Building Bazley's bound for ¹A₁, ³B₂ and ¹B₂ in Li₂He⁶⁺ (equilateral triangle, R = 1 bohr)

Two electrons move in the continuum around fixed nuclei: Li(1), Li(2) and He form an equilateral triangle of side R, where R = 1. In atomic units Ĥ = h₁ + h₂ + 1/r₁₂, with h = −∇²/2 − 3/r_Li(1) − 3/r_Li(2) − 2/r_He. Energies omit the nuclear repulsion, 2·6/1 + 9/1 = 21. The point group is C2v, with Li(1) at (0, 0.50, −0.22), Li(2) at (0, −0.50, −0.22) and He at (0, 0, 0.65). In each of the sectors ¹A₁ (totally symmetric), ³B₂ (transforming like y) and ¹B₂, the levels are E₀ ≤ E₁ ≤ …, with each multiplet counted once. Which configurations carry the lower bound on E₀?

Bounds are rounded outwards (lower ones down, upper ones up). Gaps and percentages come from the printed numbers.

The states of h below −1.56 are counted by the eigenvalues above 1 of its Birman–Schwinger kernel. Expanding that in 1950 Sturmians, with a bound on the rest, shows that eigenvalue number 30 is at most 0.957, so there are only 29: 12×a₁ + 7×b₂ + 7×b₁ + 3×a₂. Gaussian orbitals |i⟩ approximate those, and 3×a₁ + 2×b₂ + a₂ + 2×b₁ more, marked °, allow for correlation. Bounds on their residuals prove h ≥ Σ eᵢ|i⟩⟨i| − 1.56(1 − P), where P projects on all 37. These are the main ones used below, with their radius about the centre of charge, their mean inverse distance from each kind of centre (which shows where they sit) and their e:

orbital | √⟨r²⟩ | ⟨1/r_Li(1)⟩ | ⟨1/r_He⟩ | e
1a₁ | 0.646 | 2.01 | 1.26 | −10.463
1b₂ | 0.777 | 2.18 | 0.99 | −8.246
2a₁ | 0.892 | 1.17 | 2.24 | −6.788
1b₁ | 1.06 | 1.05 | 0.97 | −5.243
3a₁ | 1.5 | 0.89 | 0.76 | −4.257
4a₁ | 1.3 | 1.05 | 0.86 | −3.945
3b₂ | 1.8 | 0.80 | 0.58 | −3.298
7a₁ | 2.7 | 0.52 | 0.48 | −2.304
7b₂ | 3.3 | 0.45 | 0.36 | −1.862
13a₁° | 1.8 | 1.16 | 0.92 | −1.158
14a₁° | 1.7 | 1.50 | 1.01 | −0.869
9b₂° | 1.8 | 1.66 | 0.77 | −0.414

Without repulsion a configuration has its bare energy, the sum of its e. A state with an electron outside P is only known to lie above −10.463 − 1.56 = −12.023, a ceiling on every bound from these orbitals. Bazley's projection restores part of the repulsion: by Cauchy–Schwarz, 1/r₁₂ is at least the operator that is (Q r₁₂ Q)⁻¹ on a set Q of configurations and 0 elsewhere, so that replacement lowers every level. A bound is set either by an eigenvalue of the matrix inside Q or by something left outside. Q starts from the lowest configuration. Each later step adds the lowest one outside if that holds the bound down, and otherwise the one that gains most at that step. The first few give a certificate: with their bare energies D on a diagonal and a rounded matrix M ≥ Q r₁₂ Q, completing squares in D + M⁻¹ − x leaves as many negative ones as there are eigenvalues below x. That is done with the exact M⁻¹ and shown rounded, without terms under 0.0005, and rounding M and x can leave it a little below the table's row for the same configurations. The conclusions use each table's last row, and not these short certificates.

¹A₁ has 15·16/2 (a₁⊗a₁) + 9·10/2 (b₂⊗b₂) + 9·10/2 (b₁⊗b₁) + 4·5/2 (a₂⊗a₂) = 220 configurations. From above, 256 correlated Gaussians give −19.4359, which leaves 1.4901 to recover from bare (1a₁)².

added to Q | its bare energy | bound set by | E₀ ≥ | recovered
(1a₁)² | −10.463 − 10.463 = −20.926 | Q's matrix | −19.712 | 81.5%
(1b₂)² | −8.246 − 8.246 = −16.492 | Q's matrix | −19.656 | 85.2%
1a₁ 3a₁ | −10.463 − 4.257 = −14.720 | Q's matrix | −19.623 | 87.4%
1a₁ 13a₁° | −10.463 − 1.158 = −11.621 | Q's matrix | −19.610 | 88.3%
1a₁ 7a₁ | −10.463 − 2.304 = −12.767 | Q's matrix | −19.591 | 89.6%
(2a₁)² | −6.788 − 6.788 = −13.576 | Q's matrix | −19.580 | 90.3%
(1b₁)² | −5.243 − 5.243 = −10.486 | Q's matrix | −19.576 | 90.6%
all 220 |  | Q's matrix | −19.511 | 95.0%

For the first three, with x = −19.626:

rows of M | rows of M⁻¹, to four decimals | diagonal of D + M⁻¹ − x
0.825  −0.216  −0.195 | 1.3243  0.2847  0.1593 | 0.0243
−0.216  0.959  0.082 | 0.2847  1.1089  −0.0240 | 4.2429
−0.195  0.082  1.475 | 0.1593  −0.0240  0.7004 | 5.6064

The quadratic form is about 5.606(v₃ + 0.028v₁ − 0.004v₂)² + 4.243(v₂ + 0.067v₁)² + 0.0006v₁². Outside Q nothing is below 1a₁ 2a₁ at −17.251, so E₀ ≥ −19.626, against the table's −19.623.

³B₂ has 15·9 (a₁⊗b₂) + 9·4 (b₁⊗a₂) = 171 configurations. From above, 256 correlated Gaussians give −17.7150, which leaves 0.9940 to recover from bare 1a₁ 1b₂.

added to Q | its bare energy | bound set by | E₀ ≥ | recovered
1a₁ 1b₂ | −10.463 − 8.246 = −18.709 | Q's matrix | −17.816 | 89.8%
1b₂ 3a₁ | −8.246 − 4.257 = −12.503 | Q's matrix | −17.801 | 91.3%
1b₂ 4a₁ | −8.246 − 3.945 = −12.191 | Q's matrix | −17.791 | 92.4%
1b₂ 13a₁° | −8.246 − 1.158 = −9.404 | Q's matrix | −17.784 | 93.1%
1b₂ 7a₁ | −8.246 − 2.304 = −10.550 | Q's matrix | −17.775 | 94.0%
1a₁ 3b₂ | −10.463 − 3.298 = −13.761 | Q's matrix | −17.769 | 94.6%
1a₁ 9b₂° | −10.463 − 0.414 = −10.877 | Q's matrix | −17.766 | 94.9%
all 171 |  | Q's matrix | −17.735 | 98.0%

For the first three, with x = −17.792:

rows of M | rows of M⁻¹, to four decimals | diagonal of D + M⁻¹ − x
1.120  −0.180  −0.145 | 0.9207  0.1022  0.0883 | 0.0037
−0.180  1.563  0.067 | 0.1022  0.6524  −0.0201 | 5.9414
−0.145  0.067  1.435 | 0.0883  −0.0201  0.7067 | 6.3077

The quadratic form is about 6.308(v₃ + 0.014v₁ − 0.003v₂)² + 5.941(v₂ + 0.017v₁)² + 0.0007v₁². Outside Q nothing is below 1b₂ 2a₁ at −15.034, so E₀ ≥ −17.792, against the table's −17.791.

¹B₂ has 15·9 (a₁⊗b₂) + 9·4 (b₁⊗a₂) = 171 configurations. From above, 256 correlated Gaussians give −16.8754, which leaves 1.8336 to recover from bare 1a₁ 1b₂.

added to Q | its bare energy | bound set by | E₀ ≥ | recovered
1a₁ 1b₂ | −10.463 − 8.246 = −18.709 | Q's matrix | −17.256 | 79.2%
1a₁ 3b₂ | −10.463 − 3.298 = −13.761 | Q's matrix | −17.232 | 80.6%
1a₁ 9b₂° | −10.463 − 0.414 = −10.877 | Q's matrix | −17.211 | 81.7%
1a₁ 7b₂ | −10.463 − 1.862 = −12.325 | Q's matrix | −17.193 | 82.7%
1b₂ 2a₁ | −8.246 − 6.788 = −15.034 | Q's matrix | −17.176 | 83.6%
1b₂ 4a₁ | −8.246 − 3.945 = −12.191 | Q's matrix | −17.161 | 84.4%
1b₂ 14a₁° | −8.246 − 0.869 = −9.115 | Q's matrix | −17.150 | 85.0%
all 171 |  | Q's matrix | −17.024 | 91.9%

For the first three, with x = −17.214:

rows of M | rows of M⁻¹, to four decimals | diagonal of D + M⁻¹ − x
0.689  −0.151  −0.104 | 1.5036  0.1490  0.1293 | 0.0086
−0.151  1.747  −0.257 | 0.1490  0.6019  0.1131 | 4.0549
−0.104  −0.257  1.505 | 0.1293  0.1131  0.6927 | 7.0297

The quadratic form is about 7.030(v₃ + 0.018v₁ + 0.016v₂)² + 4.053(v₂ + 0.036v₁)² + 0.0008v₁². Outside Q nothing is below 1b₂ 2a₁ at −15.034, so E₀ ≥ −17.214, against the table's −17.211.

Taking out of the full Q every configuration with an orbital of one symmetry lowers the bounds by:

orbitals | ¹A₁ | ³B₂ | ¹B₂
a₁ | 1.415 (to bare (1a₁)²) | 0.974 (to bare 1a₁ 1b₂) | 1.685 (to bare 1a₁ 1b₂)
b₂ | 0.081 | 0.974 (to bare 1a₁ 1b₂) | 1.685 (to bare 1a₁ 1b₂)
b₁ | 0.018 | 0.003 | 0.020
a₂ | 0.003 | 0.003 | 0.020

The full bounds took 23 s. In the vector that attains each (uncertified), the slack comes from the projected repulsion and from replacing h by e. Those two parts reach from the unrounded bound up to that vector's own true energy, and so need not add up to the gap to the Gaussians' upper bound. That gap is also given relative to the ionization energy (the ion's ground energy, from a separate trial function, less this level's upper bound: −10.460 + 19.435 = 8.975 for ¹A₁, −10.460 + 17.715 = 7.255 for ³B₂, −10.460 + 16.875 = 6.415 for ¹B₂).

sector | leading weights | true − projected repulsion | ⟨h₁ + h₂⟩ − bare | gap
¹A₁ | (1a₁)² 0.988, (1b₂)² 0.0073, 1a₁ 3a₁ 0.0019 | 1.4308 − 1.3534 = 0.0774 | 0.0071 | 0.0751 (0.84%)
³B₂ | 1a₁ 1b₂ 0.998, 1b₂ 3a₁ 0.00050, 1b₂ 4a₁ 0.00033 | 0.9755 − 0.9618 = 0.0137 | 0.0066 | 0.0200 (0.28%)
¹B₂ | 1a₁ 1b₂ 0.986, 1b₂ 2a₁ 0.0047, 1a₁ 3b₂ 0.0028 | 1.7705 − 1.6128 = 0.1577 | 0.0110 | 0.1486 (2.3%)